Ground-state bootstrap of a soft mode with two components

On the whole of ℝ², with ħ = 1, H = ½(p_x² + p_y²) + V and
  V = −0.5(x² + y²) + (x² + y²)² + 2(x³ − 3xy²).
Bound the ground energy E₀ on both sides.

Bounds, including derived ones, are rounded outwards (lower ones down, upper ones up). Widths, growth factors and percentages come from the printed numbers, and keep two significant digits.

Expanded, V = x⁴ + 2x²y² + y⁴ + 2x³ − 6xy² − 0.5x² − 0.5y². The ground state is invariant under y → −y. The partial derivatives of V are
  V_x = 4x³ + 4xy² + 6x² − 6y² − x
  V_y = 4x²y + 4y³ − 12xy − y
Stationarity, ⟨[H, O]⟩ = 0, gives
  O = xp_x: ⟨p_x²⟩ = 4⟨x⁴⟩ + 4⟨x²y²⟩ + 6⟨x³⟩ − 6⟨xy²⟩ − ⟨x²⟩
  O = yp_y: ⟨p_y²⟩ = 4⟨x²y²⟩ + 4⟨y⁴⟩ − 12⟨xy²⟩ − ⟨y²⟩
  O = p_x: 4⟨x³⟩ + 4⟨xy²⟩ + 6⟨x²⟩ − 6⟨y²⟩ − ⟨x⟩ = 0
So E₀ = ⟨ε⟩, with ε = 3x⁴ + 6x²y² + 3y⁴ + 5x³ − 15xy² − x² − y².

Every state has ⟨O†O⟩ ≥ 0, and the ground state also has ⟨O†[H, O]⟩ ≥ 0, as O cannot lower its energy. For O = ∂_x + W, with a polynomial W, these are ⟨P⟩ ≥ 0 and ⟨N⟩ ≥ 0, where
  P = xV_x + W² − W_x, N = ½V_xx − 2WV_x + 0.5|∇W|², and likewise in the other variables.

From below:
  O = ∂_x + 1.9x + x² − y²: P₁ = 5x⁴ + 2x²y² + y⁴ + 9.8x³ − 9.8xy² + 2.61x² − 2x − 1.9
  O = ∂_y + 1.9y − 2.1xy: P₂ = 8.41x²y² + 4y⁴ − 19.98xy² + 2.61y² + 2.1x − 1.9
  ε − 0.5P₁ − 0.5P₂ = 0.5x⁴ + 0.795x²y² + 0.5y⁴ + 0.1x³ − 0.11xy² − 2.305x² − 2.305y² − 0.05x + 1.9
This equals −1.24 + vᵀGv, where the positive pivots of G's Gaussian elimination show that it is a sum of squares:
  v = (y², x², x, 1), G = [0.5, 0.3975, −0.055, −1.1525; 0.3975, 0.5, 0.05, −1.2; −0.055, 0.05, 0.095, −0.025; −1.1525, −1.2, −0.025, 3.14], pivots ≈ 0.50, 0.18, 0.041, 0.045
Hence E₀ ≥ −1.24.

From above:
  O = ∂_x + 3.1x: N₃ = −24.8x⁴ − 24.8x²y² − 37.2x³ + 37.2xy² + 12.2x² + 2y² + 6x + 4.305
  O = ∂_y + 3.1y: N₄ = −24.8x²y² − 24.8y⁴ + 74.4xy² + 2x² + 12.2y² − 6x + 4.305
  −ε − 0.135N₃ − 0.135N₄ = 0.348x⁴ + 0.696x²y² + 0.348y⁴ + 0.022x³ − 0.066xy² − 0.917x² − 0.917y² − 1.16235
This equals −1.9 + 0.071x²y² + vᵀGv:
  v = (y², x², x, 1), G = [0.348, 0.3125, −0.033, −0.4585; 0.3125, 0.348, 0.011, −0.48; −0.033, 0.011, 0.043, 0; −0.4585, −0.48, 0, 0.73765], pivots ≈ 0.35, 0.067, 0.015, 0.064
Hence E₀ ≤ 1.9.

Give weight 1 to x and y and weight 2 to each momentum. Both conditions, for all O up to a total weight, and stationarity, for products of two such O, form a semidefinite program in the moments. Its least and greatest ⟨H⟩ bound E₀, and its duals are checked exactly. The width between the bounds is relative to the zero-point energy, E₀ − min V ≈ 3.57.

constraints | free moments | lower | upper | width | seconds
⟨V⟩ with position moments only | 8 | −2.9336 | none | — | 0.02
weight 2, without ⟨O†[H, O]⟩ ≥ 0 | 7 | −1.08 | none | — | 0.02
weight 2 (8 operators) | 9 | −1.08 | 1.78 | 0.80 | 0.03
weight 3 (16 operators) | 19 | 0.42 | 1.15 | 0.20 | 0.06
weight 4 (30 operators) | 29 | 0.6301 | 0.92 | 0.081 | 0.2
weight 5 (50 operators) | 47 | 0.63634 | 0.675 | 0.011 | 0.7
weight 6 (80 operators) | 64 | 0.6364632 | 0.63707 | 1.7×10⁻⁴ | 2
weight 7 (120 operators) | 92 | 0.63646492 | 0.6364695 | 1.3×10⁻⁶ | 11
weight 8 (175 operators) | 118 | 0.63646495 | 0.63646497 | 5.6×10⁻⁹ | 38

Trial states give E₀ ≤ 0.99 (Hartree product) and E₀ ≤ 0.63646496 (44 oscillator states a variable). The bootstrap's upper bound passes the first at weight 4.

With constraints left out at weight 6, each bound's distance from the opposite end of the best interval, [0.63646495, 0.63646496], grows by the factor in brackets:

restriction | lower | upper
momenta appear in no product | 0.36 (×1.6×10⁵) | 1.30 (×1100)
⟨O†[H, O]⟩ ≥ 0 only to weight 5, stationarity kept | 0.63634 (×71) | 0.673 (×60)
⟨O†O⟩ only to weight 5 | 0.6364555 (×5.4) | 0.6452 (×14)
no O of weight 6 acts on x | 0.636383 (×47) | 0.655 (×31)
no O of weight 6 acts on y | 0.636367 (×56) | 0.658 (×36)

The same constraints bound other means. The further columns are uncertified.

mean of | certified at weight 6 | a loose optimum at weight 2, without ⟨O†[H, O]⟩ ≥ 0 | Hartree product state
x | [−0.00048, 0.00046] | 0 within 10⁻⁴ | −1.02
x² | [0.64086, 0.64150] | 1.29 | 1.42
y² | [0.64082, 0.64151] | 1.29 | 0.12
x²y² | [0.35201, 0.35242] | 0.84 | 0.17
x⁴ | [1.0557, 1.0577] | 2.51 | 3.36
p_x² | [1.0733, 1.0744] | 0.95 | 0.84

The covariance of x² and y² is in [−0.0596, −0.0582], so they are anticorrelated. A Gaussian with variances 0.27 and 0.27 gives E₀ ≤ 1.240, above the best upper bound by 17% of the zero-point energy. The harmonic approximation min V + ½Σω, with min V ≈ −2.934 and ω ≈ 3.45, 5.45, gives 1.516, which is provably too high.